Sobolev's inequality for an ellipsoidal well

A particle in three dimensions has H = −∇² − λv (ħ²/2m = 1), with v = 1/(s + 1)⁴ and s² = x² + 2y² − yz + 2z². Enclose the coupling λ* above which it binds.

Bounds are rounded outwards (lower ones down, upper ones up). Their gap and ratio come from the rounded numbers as printed.

Sobolev's inequality ∫|∇ψ|² ≥ 3(π/2)^(4/3)‖ψ‖₆² and Hölder's exclude binding while λ(∫v^(3/2))^(2/3) ≤ 3(π/2)^(4/3). The form s² has the matrix [[1, 0, 0], [0, 2, −1/2], [0, −1/2, 2]], with determinant 15/4 and trace 5. As ∫s²v^(3/2) ds = 1/30, ∫v^(3/2) = 4π·(1/30)/√(15/4) = 4√15·π/225, and λ* ≥ 3(3375π²/256)^(1/3) > 15.20.

For a trial function f(s), cut off far out, |∇s|² averages to a third of the trace. Here f = 1/(s + 1) has ∫s²f′² ds = 1/3 and ∫s²vf² ds = 1/30, so λ* ≤ (5/3)·(1/3)/(1/30) = 50/3 < 16.67.

So 15.20 ≤ λ* ≤ 16.67, a gap of 8.8% of the upper bound. The bounds' ratio is 1.10, of which a factor 1.07 is the arithmetic over the geometric mean of the matrix's eigenvalues.